Two-electron density-matrix bounds for CuS, (7e, 5o)

The bond length is set to 2.06 Å. H is the Coulomb Hamiltonian of 7 electrons in the 5 natural orbitals of a ²B₂ CASSCF/cc-pVTZ solution, with 19 inner orbitals (10 a₁, 1 a₂, 5 b₁, 3 b₂) kept full. This finite model is defined by its integrals in double precision, and its lower bounds say nothing about the continuum.

Orbitals (C2v labels; main atomic weights; outer means beyond the valence shells):
1 (a₁): σ on S; S 3p 73%, S 3s 11%
2 (b₂): Cu 3dπ
3 (a₁): Cu 3dσ
4 (b₂): S 3pπ
5 (a₁): partly outer Cu dσ

The determinant Φ with occupations |22210⟩ and unpaired spins up lies at −2036.5108 hartree. E is H's lowest doublet eigenvalue, in millihartree (mEh) from there, and −E will be called the correlation energy. How closely does each positivity condition bound E, and what does it forbid?

Energy bounds are rounded outwards (lower ones down, upper ones up). The gaps and percentages that follow come from the printed numbers, and are rounded up where marked ≤ and down where marked ≥.

⟨H⟩ is linear in the one- and two-electron density matrices (the moments), so its minimum under conditions that every state obeys is a lower bound, here certified in interval arithmetic. The minimizing moments are called the optimum. With annihilators a, occupations n = a†a and their total N, ⟨B†B⟩ ≥ 0 for any linear combination B of monomials aa (D), a†a† (Q) or a†a (G). For aaa (T1) or a†aa (T2), the three-electron terms cancel in ⟨B†B + BB†⟩ ≥ 0. With S_z = S = 1/2, the sum rules are ⟨X(N↑ − 4)⟩ = ⟨X(N↓ − 3)⟩ = ⟨XS₊⟩ = 0 for X = 1 or a†a. They fix 6 ↑↑, 12 ↑↓ and 3 ↓↓ electron pairs, and 0, 2 and 1 hole pairs. The 249 distinct moments fill blocks of these sizes.
operators | A₁ | B₂
D, Q, ΔS_z = 0 | 13 | 12
D, Q, ΔS_z = ±1 | 4 | 6
G, ΔS_z = 0 | 26 | 24
G, ΔS_z = ±1 | 13 | 12
T1, ΔS_z = ±1/2 | 24 | 26
T1, ΔS_z = ±3/2 | 4 | 6
T2, ΔS_z = ±1/2 | 87 | 88
T2, ΔS_z = ±3/2 | 24 | 26

H couples Φ by V = 180 mEh to a function with occupations |22012⟩ that lies Δ = 2259 above it, so those two alone reach about Δ/2 − √(V² + Δ²/4) = −14. Full CI (20 ²B₂ functions) gives a state Ψ with the leading weights |22210⟩ 0.992, |22012⟩ 0.0061, |21121⟩ 0.0014, |02212⟩ 0.00023 and occupations 1.999, 1.998, 1.986, 1.002, 0.014. Ψ proves E ≤ −17.6394 and is numerically exact, so a lower bound's gap to that is its own slack. Among cheaper upper bounds, CISD (16 functions) gives −17.36, with excitations counted by orbital occupations.

In the ladder, Pauli caps each spin orbital at one electron. An eigenvalue is the least value of a condition's mean square over B with coefficients of norm 1, and the last column has those below −10⁻⁵ of the next two conditions, at each optimum.
conditions | E ≥ | gap | gap over −E | seconds | eigenvalues
D | −4110 | 4092.3606 | 23200% | 0.03 | Q −2.5, G −8.9
D+Pauli | −3661 | 3643.3606 | 20655% | 0.03 | Q −1.0, G −4.8
DQ | −30.40 | 12.7606 | 72% | 0.05 | G −0.034, T1 −0.034
DG | −18.774 | 1.1346 | 6.4% | 0.08 | Q −0.0037, T1 −0.0027
DQG | −17.7496 | 0.1102 | 0.62% | 0.09 | T1 −0.00029, T2 −0.00042
DQG+T1 | −17.6565 | 0.0171 | 0.097% | 0.1 | T2 −0.00002
DQG+T2 | −17.6395 | 0.0001 | ≤ 0.00057% | 0.5 | –
DQG+T1+T2 | −17.6395 | 0.0001 | ≤ 0.00057% | 0.6 | –

D alone lets orbital 4 [S 3pπ] hold 3.37 electrons, and Pauli closes 11% of the D gap.

The D+Pauli optimum violates Q, for example on orbitals 2 [Cu 3dπ] and 4 [S 3pπ]. For B = a†₂↑a†₄↑, B†B = (1−n₂↑)(1−n₄↑) = 1 − n₂↑ − n₄↑ + n₂↑n₄↑ has the rounded mean 0.000 in Ψ, but −1.000 in that optimum. In all, Q closes 99.6% of the D+Pauli gap. Imposing this inequality alone gives E ≥ −3649, or 0.3% of the gain from Q. All of Q on these 2 orbitals gives E ≥ −3065, or 16% of that gain.

The DQ optimum violates G, for example on orbitals 2 [Cu 3dπ], 3 [Cu 3dσ], 4 [S 3pπ] and 5 [partly outer Cu dσ]. Take B₁ = a†₅↑a₃↑, B₂ = a†₄↓a₂↓ and B₃ = a†₃↓a₅↓.
rounded mean of | Ψ | DQ
B₁†B₁ = n₃↑(1−n₅↑) = n₃↑ − n₃↑n₅↑ | 0.993 | 0.987
B₂†B₂ = n₂↓(1−n₄↓) = n₂↓ − n₂↓n₄↓ | 0.998 | 0.973
B₃†B₃ = (1−n₃↓)n₅↓ = n₅↓ − n₃↓n₅↓ | 0.007 | 0.012
B₁†B₂ = a†₃↑a₅↑a†₄↓a₂↓ = −a†₃↑a†₄↓a₅↑a₂↓ | −0.002 | −0.001
B₁†B₃ = a†₃↑a₅↑a†₃↓a₅↓ = a†₃↑a†₃↓a₅↓a₅↑ | −0.078 | −0.108
B₂†B₃ = a†₂↓a₄↓a†₃↓a₅↓ = a†₂↓a†₃↓a₅↓a₄↓ | 0.026 | 0.106
For B = B₁ − B₂ + 7B₃, the last column gives ⟨B†B⟩ = 0.987 + 0.973 + 49×0.012 + 2×0.001 − 14×0.108 − 14×0.106 = −0.446, against 0.882 in Ψ. In all, G closes 99.1% of the DQ gap. Imposing this 3×3 block alone gives E ≥ −24.52, or 46% of the gain from G. All of G on these 4 orbitals gives E ≥ −18.418, or 95% of that gain.

The DG optimum violates Q, for example on orbitals 1 [σ on S], 3 [Cu 3dσ] and 5 [partly outer Cu dσ]. Take B₁ = a†₅↑a†₅↓, B₂ = a†₃↑a†₃↓ and B₃ = a†₁↑a†₁↓.
rounded mean of | Ψ | DG
B₁†B₁ = (1−n₅↑)(1−n₅↓) = 1 − n₅↑ − n₅↓ + n₅↑n₅↓ | 0.9920 | 0.9913
B₂†B₂ = (1−n₃↑)(1−n₃↓) = 1 − n₃↑ − n₃↓ + n₃↑n₃↓ | 0.0062 | 0.0052
B₃†B₃ = (1−n₁↑)(1−n₁↓) = 1 − n₁↑ − n₁↓ + n₁↑n₁↓ | 0.0002 | 0.0004
B₁†B₂ = a₅↓a₅↑a†₃↑a†₃↓ = a†₃↑a†₃↓a₅↓a₅↑ | −0.0777 | −0.0778
B₁†B₃ = a₅↓a₅↑a†₁↑a†₁↓ = a†₁↑a†₁↓a₅↓a₅↑ | −0.0152 | −0.0321
B₂†B₃ = a₃↓a₃↑a†₁↑a†₁↓ = a†₁↑a†₁↓a₃↓a₃↑ | 0.0012 | −0.0003
For B = B₁ + 7B₂ + 7B₃, the last column gives ⟨B†B⟩ = 0.9913 + 49×0.0052 + 49×0.0004 − 14×0.0778 − 14×0.0321 − 98×0.0003 = −0.3023, against 0.1226 in Ψ. In all, Q closes 90% of the DG gap. Imposing this 3×3 block alone gives E ≥ −18.220, or 54% of the gain from Q. All of Q on these 3 orbitals gives E ≥ −18.152, or 61% of that gain.

The DQG optimum violates T1, for example on orbitals 1 [σ on S], 2 [Cu 3dπ], 3 [Cu 3dσ] and 5 [partly outer Cu dσ]. Take B₁ = a₂↓a₁↓a₁↑, B₂ = a₃↓a₃↑a₂↓ and B₃ = a₅↓a₅↑a₂↓ (braces are anticommutators).
rounded mean of | Ψ | DQG
{B₁†, B₁} = n₁↑n₁↓n₂↓ + (1−n₁↑)(1−n₁↓)(1−n₂↓) = 1 − n₁↑ − n₁↓ − n₂↓ + n₁↑n₁↓ + n₁↑n₂↓ + n₁↓n₂↓ | 0.99813 | 0.99805
{B₂†, B₂} = n₂↓n₃↑n₃↓ + (1−n₂↓)(1−n₃↑)(1−n₃↓) | 0.99235 | 0.99210
{B₃†, B₃} = n₂↓n₅↑n₅↓ + (1−n₂↓)(1−n₅↑)(1−n₅↓) | 0.00633 | 0.00623
{B₁†, B₂} = [n₂↓ + (1−n₂↓)]a†₁↑a†₁↓a₃↓a₃↑ = a†₁↑a†₁↓a₃↓a₃↑ | 0.00118 | 0.00136
{B₁†, B₃} = [n₂↓ + (1−n₂↓)]a†₁↑a†₁↓a₅↓a₅↑ = a†₁↑a†₁↓a₅↓a₅↑ | −0.01524 | −0.01769
{B₂†, B₃} = [n₂↓ + (1−n₂↓)]a†₃↑a†₃↓a₅↓a₅↑ = a†₃↑a†₃↓a₅↓a₅↑ | −0.07773 | −0.07776
For B = B₁ + 3B₂ + 39B₃, the last column gives ⟨B†B + BB†⟩ = 0.99805 + 9×0.99210 + 1521×0.00623 + 6×0.00136 − 78×0.01769 − 234×0.07776 = −0.16472, against 0.18675 in Ψ. In all, T1 closes 84% of the DQG gap. Imposing this 3×3 block alone gives E ≥ −17.7385, or 12% of the gain from T1. All of T1 on these 4 orbitals gives E ≥ −17.6880, or 66% of that gain.

The DQG optimum violates T2, for example on orbitals 1 [σ on S], 3 [Cu 3dσ], 4 [S 3pπ] and 5 [partly outer Cu dσ]. Take B₁ = a†₄↓a₁↓a₁↑, B₂ = a†₄↓a₃↓a₃↑ and B₃ = a†₄↓a₅↓a₅↑.
rounded mean of | Ψ | DQG
{B₁†, B₁} = n₁↑n₁↓(1−n₄↓) + (1−n₁↑)(1−n₁↓)n₄↓ = n₄↓ + n₁↑n₁↓ − n₁↑n₄↓ − n₁↓n₄↓ | 0.99814 | 0.99813
{B₂†, B₂} = n₃↑n₃↓(1−n₄↓) + (1−n₃↑)(1−n₃↓)n₄↓ | 0.99237 | 0.99204
{B₃†, B₃} = (1−n₄↓)n₅↑n₅↓ + n₄↓(1−n₅↑)(1−n₅↓) | 0.00635 | 0.00621
{B₁†, B₂} = [(1−n₄↓) + n₄↓]a†₁↑a†₁↓a₃↓a₃↑ = a†₁↑a†₁↓a₃↓a₃↑ | 0.00118 | 0.00136
{B₁†, B₃} = [(1−n₄↓) + n₄↓]a†₁↑a†₁↓a₅↓a₅↑ = a†₁↑a†₁↓a₅↓a₅↑ | −0.01524 | −0.01769
{B₂†, B₃} = [(1−n₄↓) + n₄↓]a†₃↑a†₃↓a₅↓a₅↑ = a†₃↑a†₃↓a₅↓a₅↑ | −0.07773 | −0.07776
For B = B₁ + 3B₂ + 38B₃, the last column gives ⟨B†B + BB†⟩ = 0.99813 + 9×0.99204 + 1444×0.00621 + 6×0.00136 − 76×0.01769 − 228×0.07776 = −0.17183, against 0.22527 in Ψ. In all, T2 closes 99.9% of the DQG gap. Imposing this 3×3 block alone gives E ≥ −17.7415, or 7.4% of the gain from T2. All of T2 on these 4 orbitals gives E ≥ −17.6639, or 78% of that gain.

The DQG+T1 optimum violates T2, for example on orbitals 2 [Cu 3dπ] and 4 [S 3pπ]. For B = a†₂↑a₄↓a₂↓, {B†, B} = (1−n₂↑)n₂↓n₄↓ + n₂↑(1−n₂↓)(1−n₄↓) = n₂↑ − n₂↑n₂↓ − n₂↑n₄↓ + n₂↓n₄↓ has the mean 0.000002 in Ψ, but −0.000009 in that optimum. In all, T2 closes 99.4% of the DQG+T1 gap. Imposing this inequality alone gives E ≥ −17.6547, or 11% of the gain from T2. All of T2 on these 2 orbitals gives E ≥ −17.6543, or 13% of that gain.

The optima's moments, here and above, are uncertified. In this selection, n with no arrow counts both spins.
rounded mean of | Ψ | DQG+T1+T2 | DQG+T1 | DQG | DQ
n₁ | 1.999 | 1.999 | 1.999 | 1.999 | 1.998
n₂ | 1.998 | 1.998 | 1.998 | 1.998 | 1.974
n₃ | 1.986 | 1.986 | 1.986 | 1.986 | 1.976
n₄ | 1.002 | 1.002 | 1.002 | 1.002 | 1.027
n₅ | 0.014 | 0.014 | 0.014 | 0.015 | 0.025
a†₅↑a†₅↓a₃↓a₃↑ | −0.078 | −0.078 | −0.078 | −0.078 | −0.108
a†₅↑a†₅↓a₁↓a₁↑ | −0.015 | −0.015 | −0.016 | −0.018 | −0.025

So −17.6395 ≤ E ≤ −17.6394. CISD provably holds at least 17.36/17.7496 ≥ 97.8% of the correlation energy by DQG, and 17.36/17.6395 ≥ 98.4% by DQG+T1+T2.